Three-index conditions on a few orbitals: isocyanoketene (C₃HNO), (6e, 5o)

The model geometry is planar Cs, with these bond lengths in Å: C1–O 1.16; C1–C2 1.30; C2–N 1.36; C3–N 1.16; C2–H 1.09. Angles: O–C1–C2 180°, C2–N–C3 180°, N–C2–C1 124°, H–C2–C1 120°. H is the Coulomb Hamiltonian of 6 electrons in the 5 natural orbitals of a ¹A′ CASSCF/def2-SVP solution, with 14 inner orbitals (14 a′) kept full. This finite model is defined by its integrals in double precision, and its lower bounds say nothing about the continuum.

Orbitals (Cs labels; main atomic weights):
1 (a″): π(C1–O); O 2p 75%, C1 2p 23%
2 (a″): π(C–N); N 2p 44%, C2 2p 34%
3 (a″): mixed π; C2 2p 30%, C3 2p 23%, N 2p 22%
4 (a″): π*(C1–O, C1–C2); C1 2p 41%, C3 2p 23%, C2 2p 18%
5 (a″): π*(C–N); C3 2p 39%, N 2p 29%, C2 2p 17%

The determinant Φ with occupations |22200⟩ lies at −243.2195 hartree. E is H's lowest singlet eigenvalue, in millihartree (mEh) from there, and −E will be called the correlation energy. On which orbitals must T1 and T2′ be imposed to mend the DQG lower bound?

Energy bounds are rounded outwards (lower ones down, upper ones up). The gaps and percentages that follow come from the printed numbers.

⟨H⟩ is linear in the one- and two-electron density matrices (the moments), so its minimum under conditions that every state obeys is a lower bound, here certified in interval arithmetic. The minimizing moments are called the optimum. With annihilators a, occupations n = a†a and their total N, ⟨B†B⟩ ≥ 0 for any linear combination B of monomials aa (D), a†a† (Q) or a†a (G). For aaa (T1) or a†aa (T2), the three-electron terms cancel in ⟨B†B + BB†⟩ ≥ 0. T2′ is ⟨B†B + CC†⟩ ≥ 0, where C is of type a†aa and B adds single annihilators to it. The moments are spin-invariant, and obey the sum rules ⟨X(N − 6)⟩ = ⟨XS_z⟩ = 0 for X = 1 or a†a.

Full CI (50 ¹A′ functions) gives a state Ψ with the leading weights |22200⟩ 0.952, |21111⟩ 0.016, |22020⟩ 0.012, |22002⟩ 0.0056, |20202⟩ 0.0040, |20220⟩ 0.0031 and occupations 1.996, 1.964, 1.943, 0.056, 0.041. Ψ proves E ≤ −46.8244 and is numerically exact, so a lower bound's gap to that is its own slack. DQG gives E ≥ −48.316 in 0.04 s, a gap of 1.4916 mEh, or 3.2% of the correlation energy.

Restricted to k orbitals, T1 and T2′ are matrices with one row for each operator, or k(2k² − k + 1) spin-adapted rows. The DQG optimum, with (uncertified) occupations 1.995, 1.961, 1.943, 0.058, 0.042, violates them by over 10⁻⁵ on 7 of the 10 pairs, 10 of the 10 triples and 5 of the 5 quadruples of orbitals. An eigenvalue is the least value of a condition's mean square over B with coefficients of norm 1. Each line below adds the conditions on one of the most violated sets to DQG, or on all sets of a size at once, as separate matrices.
orbitals | rows | lowest eigenvalue | E ≥ | DQG gap closed
{3,4} | 14 | −0.0063 | −48.026 | 19%
{2,5} | 14 | −0.0060 | −47.876 | 29%
{3,4,5} | 48 | −0.0074 | −47.616 | 47%
{2,3,4} | 48 | −0.0071 | −47.495 | 55%
{2,4,5} | 48 | −0.0064 | −47.464 | 57%
{2,3,4,5} | 116 | −0.0097 | −47.0102 | 88%
{1,3,4,5} | 116 | −0.0076 | −47.363 | 64%
{1,2,3,4} | 116 | −0.0072 | −47.323 | 67%
{1,2,4,5} | 116 | −0.0064 | −47.347 | 65%
all pairs | 140 | – | −47.842 | 32%
all triples | 480 | – | −47.283 | 69%
all quadruples | 580 | – | −46.9535 | 91%

Now grow the best of those quadruples, 2 [π(C–N)], 3 [mixed π], 4 [π*(C1–O, C1–C2)] and 5 [π*(C–N)], by adding each time the orbital that exposes the lowest eigenvalue. The DQG optimum violates T1 on the set. Take B₁ = a₅↑a₄↓a₃↑ and B₂ = a₅↑a₄↑a₃↓ (braces are anticommutators).
rounded mean of | Ψ | DQG
{B₁†, B₁} = n₃↑n₄↓n₅↑ + (1−n₃↑)(1−n₄↓)(1−n₅↑) = 1 − n₃↑ − n₄↓ − n₅↑ + n₃↑n₄↓ + n₃↑n₅↑ + n₄↓n₅↑ | 0.0057 | 0.0006
{B₂†, B₂} = n₃↓n₄↑n₅↑ + (1−n₃↓)(1−n₄↑)(1−n₅↑) | 0.0009 | 0.0004
{B₁†, B₂} = [n₅↑ + (1−n₅↑)]a†₃↑a†₄↓a₄↑a₃↓ = a†₃↑a†₄↓a₄↑a₃↓ | 0.0020 | 0.0035
In the last column the cross term's size exceeds the Cauchy–Schwarz limit √(0.0006×0.0004) = 0.0005. For B = B₁ − B₂, ⟨B†B + BB†⟩ = 0.0006 + 0.0004 − 2×0.0035 = −0.0060, against 0.0026 in Ψ.
The DQG optimum violates T2′ on the set. Take B₁ = a†₄↓a₄↑a₂↑ and B₂ = a†₃↓a₃↑a₂↑.
rounded mean of | Ψ | DQG
{B₁†, B₁} = n₂↑n₄↑(1−n₄↓) + (1−n₂↑)(1−n₄↑)n₄↓ = n₄↓ + n₂↑n₄↑ − n₂↑n₄↓ − n₄↑n₄↓ | 0.0057 | 0.0002
{B₂†, B₂} = n₂↑n₃↑(1−n₃↓) + (1−n₂↑)(1−n₃↑)n₃↓ | 0.0009 | −0.0001
{B₁†, B₂} = [n₂↑ + (1−n₂↑)]a†₃↓a†₄↑a₄↓a₃↑ = a†₃↓a†₄↑a₄↓a₃↑ | 0.0020 | 0.0035
The last column's −0.0001 for B₂ is already impossible, and the cross term makes it worse. For B = B₁ − B₂, ⟨B†B + BB†⟩ = 0.0002 − 0.0001 − 2×0.0035 = −0.0069, against 0.0026 in Ψ. With 116 rows on {2,3,4,5} (0.09 s), E ≥ −47.0102: 88% of the DQG gap is closed.

Orbital 1 [π(C1–O)] comes last. With 230 rows on {1,2,3,4,5} (0.3 s), E ≥ −46.8253: 99.9% of the DQG gap is closed, and 0.0009 mEh (0.0019% of the correlation energy) is left.

Leaving one orbital out loses part of the full gain, from DQG to T1 and T2′ on all orbitals:
orbital | occupation in Ψ | E ≥ | share of the full gain lost
1 [π(C1–O)] | 1.996 | −47.0102 | 12%
2 [π(C–N)] | 1.964 | −47.363 | 36%
3 [mixed π] | 1.943 | −47.347 | 35%
4 [π*(C1–O, C1–C2)] | 0.056 | −47.308 | 32%
5 [π*(C–N)] | 0.041 | −47.323 | 33%

So 4 of the 5 orbitals, with 50% of the rows, bring 88% of what all 5 gain.